Two electrons in an elliptic quantum dot

Two electrons in a trap with frequencies 1 and 1.5 have the relative Hamiltonian H = p² + ¼[x² + 2.25y²] + λ/r on ℝ², in oscillator units, with λ = 14. E₁ ≤ E₂ ≤ … are its singlet levels that are odd in x and odd in y.

Bounds, including ρ, are rounded outwards (lower ones down, upper ones up). Gaps come from the printed numbers.

At λ = 0, the levels (i + ½) + 1.5(j + ½), with i odd and j odd, begin with 3.75 at (1, 1), 5.75 at (3, 1), 6.75 at (1, 3), 7.75 at (5, 1), 8.75 at (3, 3), 9.75 at (1, 5), 9.75 at (7, 1), 10.75 at (5, 3), 11.75 at (3, 5), 11.75 at (9, 1) and 12.75 at (1, 7). The tangent 14/r ≥ 21/3.21 − 7r²/3.21³ takes 0.8465 off each squared trap frequency, leaving modes 0.3918 and 1.1847. So E₁ ≥ 8.906 from 6.5421 + 1.5 × 0.3918 + 1.5 × 1.1847 and E₂ ≥ 9.690 from 6.5421 + 3.5 × 0.3918 + 1.5 × 1.1847.

Trial functions are rᵏ sin lθ exp(−0.3r²), with θ the angle from the x axis and |l| ≤ k ≤ D. H sends rᵏ to (l² − k²)rᵏ⁻² + λrᵏ⁻¹ + (1.2k + 1.2)rᵏ + (0.2025 − 0.3125 cos²θ)rᵏ⁺², and between l = 2, 4 and 6, cos²θ has diagonal 1/2, 1/2, 1/2 and couplings 1/4 and 1/4.

Levels rise with λ, and if Eₙ₊₁ ≥ ρ, a state with mean η < ρ and variance σ² proves Eₙ ≥ η − σ²/(ρ − η). So start from E₁₁ ≥ 12.75, and raise λ while the Ritz value of E₁₀ (D = 28) stays under that.
λ | Ritz values just below η | η − σ²/(ρ − η) | from here on
2.75 | 10.65, 10.79, 11.62, 12.57 | 12.6503 − (1.8×10⁻¹²)/(12.75 − 12.6503) | E₁₀ ≥ 12.65
2.75 | 9.72, 10.65, 10.79, 11.62 | 12.5721 − (3.9×10⁻¹²)/(12.65 − 12.5721) | E₉ ≥ 12.572
5.5 | 9.69, 10.64, 11.51, 11.78 | 12.4673 − (1.4×10⁻¹³)/(12.572 − 12.4673) | E₈ ≥ 12.467
7.25 | 9.62, 10.27, 11.21, 12.05 | 12.3801 − (3.8×10⁻¹⁴)/(12.467 − 12.3801) | E₇ ≥ 12.38
8 | 8.80, 9.88, 10.52, 11.45 | 12.2801 − (3.4×10⁻¹³)/(12.38 − 12.2801) | E₆ ≥ 12.28
10.5 | 8.21, 9.66, 10.74, 11.32 | 12.2397 − (8.4×10⁻¹⁵)/(12.28 − 12.2397) | E₅ ≥ 12.239
13.25 | 9.16, 10.57, 11.63 | 12.1755 − (2.1×10⁻¹⁴)/(12.239 − 12.1755) | E₄ ≥ 12.175

At λ = 14, take ρ = 12.175. On the lowest three Ritz vectors, each negative eigenvalue μ of H − ρ against (H − ρ)² gives one of Lehmann's lower bounds ρ + 1/μ, from E₃ down. E₁'s gap is relative to its Coulomb shift 5.66.
D | functions | E₃ | E₂ | E₁ | σ² for E₁ | gap | time
4 | 4 | [9.72, 12.69] | [6.64, 11.81] | ≤ 9.604 | 0.59 | – | 6 ms
6 | 9 | [10.73, 12.00] | [9.44, 11.00] | [9.00, 9.43] | 0.087 | 7.6% | 9 ms
8 | 16 | [11.57, 11.89] | [10.742, 10.836] | [9.4078, 9.4110] | 0.0075 | 0.057% | 10 ms
12 | 36 | [11.8600, 11.8638] | [10.81426, 10.81474] | [9.4097766, 9.4097824] | 1.6×10⁻⁵ | 0.00010% | 20 ms
16 | 64 | [11.8636173, 11.8636267] | [10.81466465, 10.81466539] | [9.409780904, 9.409780910] | 1.4×10⁻⁸ | 1.1×10⁻⁷% | 40 ms
For E₁ alone, ρ = 9.690 would have served too. E₁'s trial state has weights 0.7607, 0.2180, 0.0202, 0.0011 in l = 2, 4, 6, 8, and under 0.0001 in each other l.